Effective mass along ∇x from the ground state's density, in a body-centred tetragonal lattice with space group I4/mmm

In the infinite continuum, H = −∇² + (∇²√ρ)/√ρ has ground state √ρ, where

ρ = 1 + 0.6 C₁ + 0.3 C₂
C₁ = cos x cos z + cos y cos z
C₂ = cos x cos y

The coordinates are the phases of the reciprocal basis vectors, in which ∇² = ∂x² + ∂y² + 0.25∂z². For small k along ∇x the lowest band is φ|k|². Bound φ = m/m*, which is also a mean-field condensate's superfluid fraction at this density.

Bounds are rounded outwards (lower ones down, upper ones up). Percentages come from the printed numbers.

For periodic u, the state √ρ exp(iκ(x + u)) has energy κ²J, where J = ⟨ρ|∇(x + u)|²⟩ is a mean over the cell. The best u is exact to order κ², so φ = min J. Subdivision and a term-by-term estimate prove 0.09 ≤ ρ ≤ 2.5, so φ ≥ 0.09. By Cauchy–Schwarz, any conserved current also gives a lower bound. A uniform one gives φ ≥ 1/⟨1/ρ⟩ ≥ 0.78, and straight streamlines (Leggett) the mean of each line's harmonic mean, φ ≥ 0.89. At fixed x, ρ averages to 1, so no u(x) improves on φ ≤ 1.

Any u has a residual r = ∇·ρ∇(x + u), and correcting it would lower J by exactly ⟨r (−∇·ρ∇)⁻¹ r⟩. Replacing ρ there by its extremes puts the minimum between J − R/0.09 and J − R/2.5, where R = ⟨r (−∇²)⁻¹ r⟩. These eight waves are needed, with −∇²f = tf:

wave | t | mean square
f₁ = sin x cos z | 1.25 | 1/4
f₂ = sin x cos y | 2 | 1/4
f₃ = sin x cos y cos 2z | 3 | 1/8
f₄ = sin 2x | 4 | 1/2
f₅ = sin 2x cos 2z | 5 | 1/4
f₆ = sin 2x cos y cos z | 5.25 | 1/8
f₇ = sin x cos 2y cos z | 5.25 | 1/8
f₈ = sin 2x cos 2y | 8 | 1/4

∇x·∇C₁ = −f₁ and ∇x·∇C₂ = −f₂. So u = 0 has r = −0.6 f₁ − 0.3 f₂ and R = 0.6²×(1/4)/1.25 + 0.3²×(1/4)/2 ≈ 0.08325, giving 0.075 ≤ φ ≤ 0.967, which gains nothing from below. Next vary u in f₁ and f₂.

−∇·(C₁∇f₁) = (1/2) f₂ + (3/4) f₃ + (1/2) f₄ + (5/8) f₅
−∇·(C₂∇f₁) = (9/8) f₆
−∇·(C₁∇f₂) = (1/2) f₁ + (3/2) f₆ + (3/2) f₇
−∇·(C₂∇f₂) = (1/2) f₄ + f₈

With coefficients c₁ and c₂, J = 1 + 0.3 c₁ + 0.15 c₂ + 0.3125 c₁² + 0.15 c₁c₂ + 0.5 c₂². Near its minimum, u = −0.46 f₁ − 0.08 f₂ has J ≈ 0.9248 and
r = −0.001 f₁ − 0.002 f₂ + 0.207 f₃ + 0.15 f₄ + 0.1725 f₅ + 0.22725 f₆ + 0.072 f₇ + 0.024 f₈.
Then R ≈ 0.00746 (its largest parts being 38% from f₄, 24% from f₃ and 20% from f₅), so 0.841 ≤ φ ≤ 0.922. The best u has the symmetry of ∇x·∇ρ, and all such waves up to a cutoff give:

symmetrized waves in u | J ≤ | φ ≥ | φ ≤ | width/(1 − φ) | time
2 with t ≤ 2 | 0.925 | 0.841 | 0.922 | 98% | 0.8 ms
5 with t ≤ 4 | 0.920 | 0.896 | 0.920 | 29% | 0.7 ms
12 with t ≤ 7.25 | 0.9180 | 0.9126 | 0.9178 | 6.3% | 0.8 ms
29 with t ≤ 13.25 | 0.91751 | 0.91691 | 0.91749 | 0.70% | 1 ms
64 with t ≤ 24 | 0.917446 | 0.917395 | 0.917444 | 0.059% | 2 ms
144 with t ≤ 41 | 0.9174394 | 0.9174382 | 0.9174393 | 0.0013% | 4 ms

So 1.0899903 ≤ m*/m ≤ 1.0899917. Second order in ρ − 1 gives 1 − 0.08325, which is provably too low, by about 0.83% of 1 − φ. Along ∇z, φ lies in [0.9612, 0.9613], so that direction is lighter.

Changing the modulation gives:

ρ | second order | certified φ
1 + 0.3 C₁ + 0.15 C₂ | 0.9792 | [0.9798, 0.9799]
1 − 0.3 C₁ − 0.15 C₂ | 0.9792 | [0.9766, 0.9767]
1 + 0.3 C₂ | 0.9888 | [0.9886, 0.9887]